14 neutrons in the 0k17/2 shell with an attraction in J = 2 pairs alone: bounds on the lowest I = 2 level

14 neutrons occupy one j = 17/2 orbit, a finite basis of 18 states. In MeV,
H = −n₂,
where n_J counts the pairs of angular momentum J = 0, 2, …, 16. The lowest level thus has as many J = 2 pairs as its quantum numbers permit. Bound E, the lowest of the five levels with total spin I = 2.

Bounds are rounded outwards (lower ones down, upper ones up), and the certificate's collected terms down. Gaps and percentages come from the printed numbers.

⟨H⟩ depends only on the mean n_J ≥ 0, so minimizing it under any conditions that every state obeys bounds E from below. There are 14·13/2 = 91 pairs, so E ≥ 91·(−1) = −91. Written as a sum over pairs, I² fixes X = 6 n₂ + 20 n₄ + 42 n₆ + 72 n₈ + 110 n₁₀ + 156 n₁₂ + 210 n₁₄ + 272 n₁₆ at I(I + 1) + 14·12·j(j + 1) = 6 + 13566 = 13572. These sum rules give −42.04, at n₂ ≈ 42.03 and n₁₆ ≈ 48.97.

The square of the rank-k multipole operator (k = 2, …, 17) can't be negative. Recoupled into pairs, it is G_k = 14 + 2 Σ R_k(J) n_J ≥ 0, with R_k(J) = −18{17/2 17/2 J; 17/2 17/2 k} (a 6j symbol). The four holes form pairs too. In a channel of w = 2J + 1 states, reordering the operators counts h_J = n_J + w(1 − 2·14/18) ≥ 0 of them, so n₀ ≥ 5/9, n₂ ≥ 25/9, n₄ ≥ 5, n₆ ≥ 65/9, n₈ ≥ 85/9, n₁₀ ≥ 35/3, n₁₂ ≥ 125/9, n₁₄ ≥ 145/9 and n₁₆ ≥ 55/3. With v particles unpaired (the seniority), the quasi-spin Casimir gives n₀ = (14 − v)(6 − v)/36. The levels divide into 1 with v = 2 and 4 with v = 4, so n₀ ≤ 4/3.

Of these 26 inequalities the minimum violates 15. Each step imposes the violated one that raises the bound most. Only the closest runners-up are named, and bounds come from the unrounded minima.
1. G₁₇ ≈ 14 − 2 n₀ − 1.4316 n₂ − 0.6507 n₄ − 0.1839 n₆ − 0.0311 n₈ − 0.003 n₁₀ − 0.0001 n₁₂ − 3×10⁻⁶ n₁₄ − 2×10⁻⁸ n₁₆ is −46.2 there. Imposing G₁₇ ≥ 0 gives E ≥ −9.78, at n₂ ≈ 9.77, n₁₂ ≈ 65.64 and n₁₄ ≈ 15.59. In its place, G₃ (which was −73) would give −18.97, G₇ (which was −20) would give −28.79 and G₅ (which was −73) would give −31.74.
2. Imposing n₄ ≥ 5 gives E ≥ −7.51, at n₂ ≈ 7.50, n₄ = 5, n₁₂ ≈ 56.63 and n₁₄ ≈ 21.87. In its place, n₆ ≥ 65/9 would give −8.85, n₀ ≥ 5/9 would give −9.00 and G₁₂ (which was −34) would give −9.50.
3. Imposing n₆ ≥ 65/9 gives E ≥ −6.58, at n₂ ≈ 6.58, n₄ = 5, n₆ = 65/9, n₁₂ ≈ 37.65 and n₁₄ ≈ 34.55. In its place, n₀ ≥ 5/9 would give −6.73.
4. Imposing n₀ ≥ 5/9 gives E ≥ −5.80, at n₀ = 5/9, n₂ ≈ 5.80, n₄ = 5, n₆ = 65/9, n₁₂ ≈ 38.43 and n₁₄ ≈ 34.00. In its place, n₈ ≥ 85/9 would give −6.38.
5. Imposing n₈ ≥ 85/9 gives E ≥ −5.60, at n₀ = 5/9, n₂ ≈ 5.60, n₄ = 5, n₆ = 65/9, n₈ = 85/9, n₁₂ ≈ 15.06 and n₁₄ ≈ 48.12. In its place, G₁₂ (which was −16) would give −5.71.
6. Imposing n₁₀ ≥ 35/3 gives E ≥ −5.58, at n₀ = 5/9, n₂ ≈ 5.57, n₄ = 5, n₆ = 65/9, n₈ = 85/9, n₁₀ = 35/3, n₁₄ ≈ 45.91 and n₁₆ ≈ 5.63. In its place, G₁₀ (which was −18) would give −5.59.
7. G₃ = 14 − (9044 n₀ + 7091 n₂ + 3241 n₄ − 994 n₆ − 3766 n₈ − 3595 n₁₀ − 329 n₁₂ + 3640 n₁₄ + 1904 n₁₆)/4522 is −20.0 there. Imposing G₃ ≥ 0 gives E ≥ −5.58, at n₀ = 5/9, n₂ ≈ 5.57, n₄ = 5, n₆ = 65/9, n₈ = 85/9, n₁₀ = 35/3, n₁₂ ≈ 16.53, n₁₄ ≈ 15.00 and n₁₆ ≈ 20.02. In its place, n₁₆ ≥ 55/3 would give −5.58.
8. G₅ ≈ 14 − 2 n₀ − 0.983 n₂ + 0.4206 n₄ + 0.8345 n₆ + 0.0042 n₈ − 0.7209 n₁₀ − 0.0181 n₁₂ + 0.707 n₁₄ − 0.9303 n₁₆ is −1.15 there. Imposing G₅ ≥ 0 gives E ≥ −5.46, at n₀ = 5/9, n₂ ≈ 5.45, n₄ = 5, n₆ = 65/9, n₈ ≈ 14.94, n₁₀ = 35/3, n₁₂ ≈ 5.28, n₁₄ ≈ 18.82 and n₁₆ ≈ 22.06. In its place, n₁₄ ≥ 145/9 would give −5.57.
9. Imposing n₁₂ ≥ 125/9 gives E ≥ −5.41, at n₀ = 5/9, n₂ ≈ 5.40, n₄ = 5, n₆ = 65/9, n₈ ≈ 10.76, n₁₀ = 35/3, n₁₂ = 125/9, n₁₄ ≈ 16.41 and n₁₆ ≈ 20.09. In its place, G₈ (which was −4.2) would give −5.43.
Now all 26 hold, and G₁₇ and n₈ ≥ 85/9 are no longer tight. For a certificate, subtract the conditions with rounded multipliers, collect terms, and give all 91 pairs the lowest coefficient:
H ≥ H − 0.49925 h₄ − 0.11396 h₆ − 1.3004 h₀ − 0.0319 h₁₀ − 0.2811 G₃ − 0.16116 G₅ − 0.0059561 h₁₂ − 0.0025153 (X − 13572)
≥ 32.4426 − 0.4159 n₀ − 0.4159 n₂ − 0.4159 n₄ − 0.4159 n₆ − 0.4159 n₈ − 0.4159 n₁₀ − 0.4159 n₁₂ − 0.4159 n₁₄ − 0.4159 n₁₆
≥ 32.4426 − 91·0.4159 ≥ −5.41.
Leaving out one group at a time, the linear program falls to −6.66 without the hole pairs and to −6.47 without the odd-rank G_k, and can spare seniority or the even-rank G_k.

Trial states in this sector bound E from above. The one of seniority 2, with n_J ≈ 1.33, 3.79, 5.47, 7.77, 9.96, 12.10, 14.28, 16.70, 19.60, gives E ≤ −3.79. One of greatest G₂, with n_J ≈ 1.05, 3.51, 6.12, 8.52, 9.78, 11.69, 13.89, 16.11, 20.33, gives E ≤ −3.50. The best I = 2 vector in 123 determinants (50 ms), with n_J ≈ 0.61, 4.56, 5.17, 7.46, 9.92, 12.44, 14.89, 17.06, 18.90, gives E ≤ −4.55. The best vector's excess of 0.86 MeV over −5.41 comes from the certificate's terms (multiplier times value in the unrounded state), led by 0.16116·1.98 for G₅ (37%), 0.2811·1.12 for G₃ (37%), 0.49925·0.170 for h₄ (10%), 1.3004·0.0528 for h₀ (8%) and 0.11396·0.235 for h₆ (3%).

For O of the form a†a†a† (T1) or a†a†a (T2), the three-body terms of O†O + OO† ≥ 0 cancel, which leaves 46 matrix conditions on the n_J, of size ≤ 9. Step 9 violates 18, above all T2 at rank 11/2. That one implies −76 n₀ − 83 n₂ + 67 n₄ + 100 n₆ − 14 n₈ − 35 n₁₀ + 3 n₁₂ + 55 n₁₄ − 52 n₁₆ ≥ 0, where step 9 has −93, and this cut alone gives −5.23. With all 46, a minimum (uncertified) has n_J ≈ 0.56, 4.88, 5.00, 7.70, 10.06, 12.23, 14.22, 17.00, 19.34.
conditions | E ≥ | gap | time
sum rules | −42.04 | 2373% | <1 ms
linear program | −5.41 | 54% | 2 ms
+ T1 | −5.41 | 54% | 30 ms
+ T2 | −4.89 | 22% | 90 ms
Gaps to the upper bound are shares of the 1.58 MeV of binding below −2.97, the mean energy of all states. So −4.89 ≤ E ≤ −4.55 MeV, with the lower bound from the T2 row, whose own certificate isn't printed.

Adding ⟨H⟩ ≤ −4.55 and extremizing each n_J encloses its mean in the true lowest state.
J | linear program | + T1, T2
0 | 0.55 to 1.22 | 0.55 to 0.91
2 | 4.55 to 5.41 | 4.55 to 4.89
4 | 5.00 to 6.49 | 5.00 to 5.82
6 | 7.22 to 9.44 | 7.22 to 8.96
8 | 9.44 to 11.99 | 9.44 to 11.40
10 | 11.66 to 14.56 | 11.66 to 13.97
12 | 13.88 to 18.01 | 13.88 to 16.65
14 | 16.11 to 18.72 | 16.11 to 18.37
16 | 18.33 to 20.44 | 18.33 to 20.36
An average state has n₂ = 455/153, so the lowest one has at least 1.5 times as many J = 2 pairs.